Rydberg blockade on a 16-site patch of the kagome lattice, at detuning Δ = 6

16 atoms sit on a triangular grid of spacing 1 (dots are empty):
 .   .   1   2   .
   .   .   3   .
 .   4   5   6   7
   .   8   .   9
10  11  12  13  14
  15   .  16   .
A radius of 1.9 blockades 40 pairs. No such pair may be doubly excited. In units of half the Rabi frequency, H = −Σ σˣᵢ − Δk on the allowed configurations, where k counts excited atoms and Δ = 6. Bound the lowest energy E₀.

Bounds, including those on Hψ/ψ, ⟨k⟩ and the cliques' levels, are rounded outwards (lower ones down, upper ones up) unless marked ≈. Widths come from the printed bounds.

Keeping the blockade only inside the cliques {1,2,3}, {4,5,8}, {6,7,9}, {10}, {11,12,15}, {13,14,16} enlarges the space, which can only lower the energy. Each clique is then a superatom whose drive grows as √size, with lowest level −(6 + √(36 + 4×3))/2 > −6.465 and −(6 + √(36 + 4×1))/2 > −6.163, so E₀ ≥ −5×6.465 − 6.163 = −38.488.

Off-diagonal elements are ≤ 0, so E₀ ≥ min Hψ/ψ for any ψ > 0 (Barta). The N(k) configurations with k excitations leave at most F(k) atoms free to be excited. Take ψ = 2.4ᵏ. Then Hψ/ψ (last column) is lowest for an excited set that leaves the most free:
k | N | such a set | its free atoms | F | −k/2.4 − 6k − 2.4F ≥
0 | 1 | {} | {1…16} | 16 | −38.4
1 | 16 | {1} | {4,6…16} | 12 | −35.22
2 | 80 | {1,4} | {6,7,9,10,12…16} | 9 | −34.44
3 | 154 | {1,4,10} | {6,7,9,12,13,14,16} | 7 | −36.05
4 | 116 | {1,4,6,10} | {12,14,16} | 3 | −32.87
5 | 34 | {1,4,6,10,12} | {14} | 1 | −34.49
6 | 1 | {1,4,6,10,12,14} | {} | 0 | −38.5
So this ψ gives E₀ ≥ −38.50. From above, ψ = 33ᵏ weights the rows by N×1089ᵏ, mostly k = 5 (3.03%) and k = 6 (96.96%). The unrounded weights give ⟨k⟩ ≥ 5.969, so E₀ ≤ −(6 + 2/33)⟨k⟩ ≤ −36.17.

Now let ψ be any function of k. Barta gives E₀ ≥ −37.05 if every ratio r(k) = ψ(k+1)/ψ(k) has F(k)r(k) ≤ 37.05 − 6k − k/r(k−1). Rounding each down:
  r(0) = 37.05/16 → 2.315
  r(1) = (37.05 − 6 − 1/2.315)/12 → 2.551
  r(2) = (37.05 − 12 − 2/2.551)/9 → 2.696
  r(3) = (37.05 − 18 − 3/2.696)/7 → 2.562
  r(4) = (37.05 − 24 − 4/2.562)/3 → 3.829
  r(5) = (37.05 − 30 − 5/3.829)/1 → 5.744
and finally 37.05 − 36 − 6/5.744 ≈ 0.0054 ≥ 0. This is a tridiagonal eigenproblem with squared off-diagonals (k+1)F(k) = 16, 24, 27, 28, 15, 6. Rayleigh's upper bound replaces F(k) by its mean (k+1)N(k+1)/N(k), giving 16, 2²×80/16 ≈ 20.0, 3²×154/80 ≈ 17.3, 4²×116/154 ≈ 12.1, 5²×34/116 ≈ 7.33, 6²×1/34 ≈ 1.06.

Or each excited atom brings its own factor:
atoms | neighbours | factor | true occupation ≈
1, 10 | 1: {2,3,5} | 5.04 | 0.97
2, 15 | 2: {1,3,6} | 0.7 | <0.0001
4 | 4: {3,5,8,11} | 5.04 | 0.97
7, 16 | 7: {3,6,9,14} | 0.7 | <0.0001
14 | 14: {7,9,13,16} | 5.04 | 0.97
3, 11 | 3: {1,2,4,5,6,7} | 0.7 | <0.0001
9, 13 | 9: {5,6,7,12,13,14} | 0.7 | <0.0001
5, 8 | 5: {1,3,4,6,8,9,12} | 0.7 | <0.0001
6, 12 | 6: {2,3,5,7,8,9,13} | 5.04 | 0.97
Of the 402 configurations, none is worse than the first of these three:
  none excited, all free: −6×5.04 − 10×0.7 ≥ −37.240
  {1,4,6,10,12,14} excited, none free: −36 − 6/5.04 ≥ −37.191
  {2,5,7,11,13} excited, none free: −30 − 5/0.7 ≥ −37.143
So E₀ ≥ −37.240, against −38.50 with one factor.

Barta's and Rayleigh's bounds, each optimized separately, with parameters counted after symmetry and widths relative to the 0.974095 that driving provably gains below −36:
  ψ(k), from the two tridiagonal eigenvalues (6 parameters): [−37.0455, −36.1906], 88%
  a factor per excited atom (9 parameters): [−37.1906, −36.9740], 22%
  × a function of k (14 parameters): [−36.9821, −36.9740], 0.83%
  × a factor per free atom (23 parameters, 0.2 s): [−36.97422, −36.97409], 0.013%
  × pair factors at distance 2 in the blockade graph (48 parameters, 0.2 s): [−36.974129, −36.974094], 0.0036%
  eigenvector (all 402 configurations): [−36.974096, −36.974095]

With 48 parameters, the ψ found by minimizing ⟨H⟩ has min Hψ/ψ ≈ −40.93, while Barta's best ψ has ⟨H⟩ ≈ −36.974090.

Eigenvectors also give E₀ ≥ −35.5143 at Δ = 5.75 and −38.437 at 6.25. By concavity in Δ, the ground state's ⟨k⟩ lies between 4(36.974095 − 35.5143) = 5.83918 and 4(38.437 − 36.974095) = 5.85162. So a measurement finds the one maximum independent set with probability ≥ ⟨k⟩ − 5 ≥ 0.83918 (numerically 0.86).